Band minimum with Rashba spin–orbit coupling and a Zeeman term, in a rectangular lattice with plane group pm

A spin-½ particle in the infinite plane has H = p² + 1.5 p₁σy − 1.5 p₂σx + σz + V, where p₁ and p₂ are the components of −i∇ along ∇x and across it (on the side of ∇y), and

V = 0.4 C₁ + 0.3 C₂ + 0.3 C₃
C₁ = cos y
C₂ = cos x cos y
C₃ = cos x sin y

The coordinates are the phases bᵢ·r of the cell's reciprocal basis, so ∇² = ∂x² + 0.5∂y², with energies in units of ħ²b₁²/2m. Reciprocal vectors G = (h, j) have integer entries, and |G|² = h² + 0.5j². Bound its least energy E₁ over all Bloch vectors. Γ is the point k = 0.

Bounds are rounded outwards (lower ones down, upper ones up), and squared distances are rounded up. Percentages come from the printed numbers.

Term by term V ≥ −(0.4×1 + 0.3×1 + 0.3×1) = −1, and subdividing the cell proves V ≥ v = −0.762. First bound E₀, the least energy of p² + V, whose eigenfunction is positive and so fully symmetric.

function | t = p² | mean square
f₁ = 1 | 0 | 1
f₂ = cos y | 0.5 | 1/2
f₃ = cos x | 1 | 1/2
f₄ = cos x cos y | 1.5 | 1/4
f₅ = cos x sin y | 1.5 | 1/4
f₆ = cos 2y | 2 | 1/2
f₇ = cos x cos 2y | 3 | 1/4
f₈ = cos x sin 2y | 3 | 1/4

C₁f₁ = f₂
C₂f₁ = f₄
C₃f₁ = f₅
Vf₁ = 0.4 f₂ + 0.3 f₄ + 0.3 f₅
C₁f₂ = (1/2) f₁ + (1/2) f₆
C₂f₂ = (1/2) f₃ + (1/2) f₇
C₃f₂ = (1/2) f₈
Vf₂ = 0.2 f₁ + 0.15 f₃ + 0.2 f₆ + 0.15 f₇ + 0.15 f₈

Orthogonal to f₁ and f₂, p² + V ≥ t + v ≥ 0.5 − 0.762 = −0.262. So E = −0.263 is a lower bound if the Schur complement of p² + V − E on f₁ and f₂ is nonnegative. Each other function lowers that by at most the product of its couplings over t + v − E, which leaves [[a, b], [b, c]], with
a = 0.263 − 0.045/1.001 ≥ 0.218
c = 0.3815 − 0.01125/0.501 − 0.02/1.501 − 0.01125/2.501 ≥ 0.3412
b = 0.2
As a > 0 and ac ≥ b², E₀ ≥ −0.263. From above, f₁ + u f₂ has energy (0.4 u + 0.25 u²)/(1 + 0.5 u²), and u = −0.64 gives E₀ ≤ −0.127. More functions give −0.163 ≤ E₀ ≤ −0.162.

Without V the least energy is min [p² − √(2.25 p² + 1)] = −145/144, so E₁ ≥ −1.77. Multiplying the minimizing spinor plane wave by that eigenfunction gives E₁ ≤ E₀ − 145/144 ≤ −1.16. Completing squares, H = (p₁ + 0.75σy)² + (p₂ − 0.75σx)² − 1.125 + 1σz + V. A gauge field, even a matrix one, can't bring the kinetic energy below that of the spinor's modulus, so this diamagnetic inequality gives E₁ ≥ E₀ − 1.125 − 1 ≥ −2.29. Or give a share s of p² to the spin terms and the rest to V, and add the two parts' least energies. These rows include the best of s = 0.1, 0.2, …, 0.9:

s | spin part ≥ | lattice part ≥ | E₁ ≥
0.5 | −1.348 | −0.262 | −1.610
0.7 | −1.115 | −0.343 | −1.458
0.9 | −1.025 | −0.502 | −1.527

V's symmetries, with the spin turned to match and time reversed for each reflection, leave 1/2 of the zone, a quadrilateral with corners X = (1/2, 0), X′ = (−1/2, 0), S = (1/2, 1/2) and S′ = (−1/2, 1/2). Keep 130 spinor waves, and use H ≥ p² − 1.5 |p| − 1.762 on the rest, with |p| ≥ |G| − max |k|, in a Schur complement at energy 0.4, to get a lower matrix. Cut the domain into cells, and let μ be the lower matrix's least eigenvalue at k, which is at most the lowest band there. For any point c, μ − |k − c|² is concave in k, so its least value at the corners bounds the whole cell. With rounded entries, eight triangles give E₁ ≥ −1.44:

corners | μ there | c | squared distance to c | least difference
(−1/4, 1/8), X′, S′ | −1.36, −1.36, −1.37 | (−0.43, 0.27) | 0.05, 0.05, 0.04 | −1.41
(0, 0), X′, (0, 1/4) | −1.35, −1.36, −1.35 | (−0.26, 0.12) | 0.08, 0.07, 0.08 | −1.43
(0, 1/4), (−1/4, 1/8), S′ | −1.35, −1.36, −1.37 | (−0.27, 0.38) | 0.09, 0.04, 0.07 | −1.44
(0, 1/4), (0, 1/2), S′ | −1.35, −1.35, −1.37 | (−0.27, 0.38) | 0.09, 0.09, 0.07 | −1.44
(0, 1/4), S, (0, 1/2) | −1.35, −1.37, −1.35 | (0.27, 0.38) | 0.09, 0.07, 0.09 | −1.44
(1/4, 1/8), S, (0, 1/4) | −1.36, −1.37, −1.35 | (0.27, 0.38) | 0.04, 0.07, 0.09 | −1.44
X, (0, 0), (0, 1/4) | −1.36, −1.35, −1.35 | (0.26, 0.12) | 0.07, 0.08, 0.08 | −1.43
X, S, (1/4, 1/8) | −1.36, −1.37, −1.36 | (0.43, 0.27) | 0.05, 0.04, 0.05 | −1.41

Ritz's value at about (−0.457, 0.500), found by the bisection below, gives E₁ ≤ −1.360830. The slack is the distance to the best upper bound, as a share of E₀ − E₁ ≈ 1.20. Now bisect the worst cell repeatedly, each half keeping its parent's bound if that is better. Here the corner values and distances aren't rounded.

method | E₁ ≥ | slack | time
diamagnetic | −2.29 | 77% | –
sharing, s = 0.7 | −1.458 | 8.1% | –
two triangles | −1.65 | 24% | 37 ms
eight triangles | −1.425 | 5.3% | 0.2 s
30 triangles | −1.375 | 1.2% | 0.8 s
120 triangles | −1.3625 | 0.14% | 3.3 s
500 triangles | −1.360833 | 0.00025% | 13 s

So −1.360833 ≤ E₁ ≤ −1.360830. At Γ the band is at least −1.347, so the minimum isn't there. The spin terms gain between 1.18 and 1.20 times what they do without V. At other couplings:

spin–orbit terms times | E₀ − E₁ | without V | a near-best k
0.5 | [1.02, 1.03] | 1.00 | (0, 0)
1 | [1.19, 1.20] | 1.01 | (−0.46, 0.50)
1.5 | [1.71, 1.72] | 1.46 | (0.02, 0.49)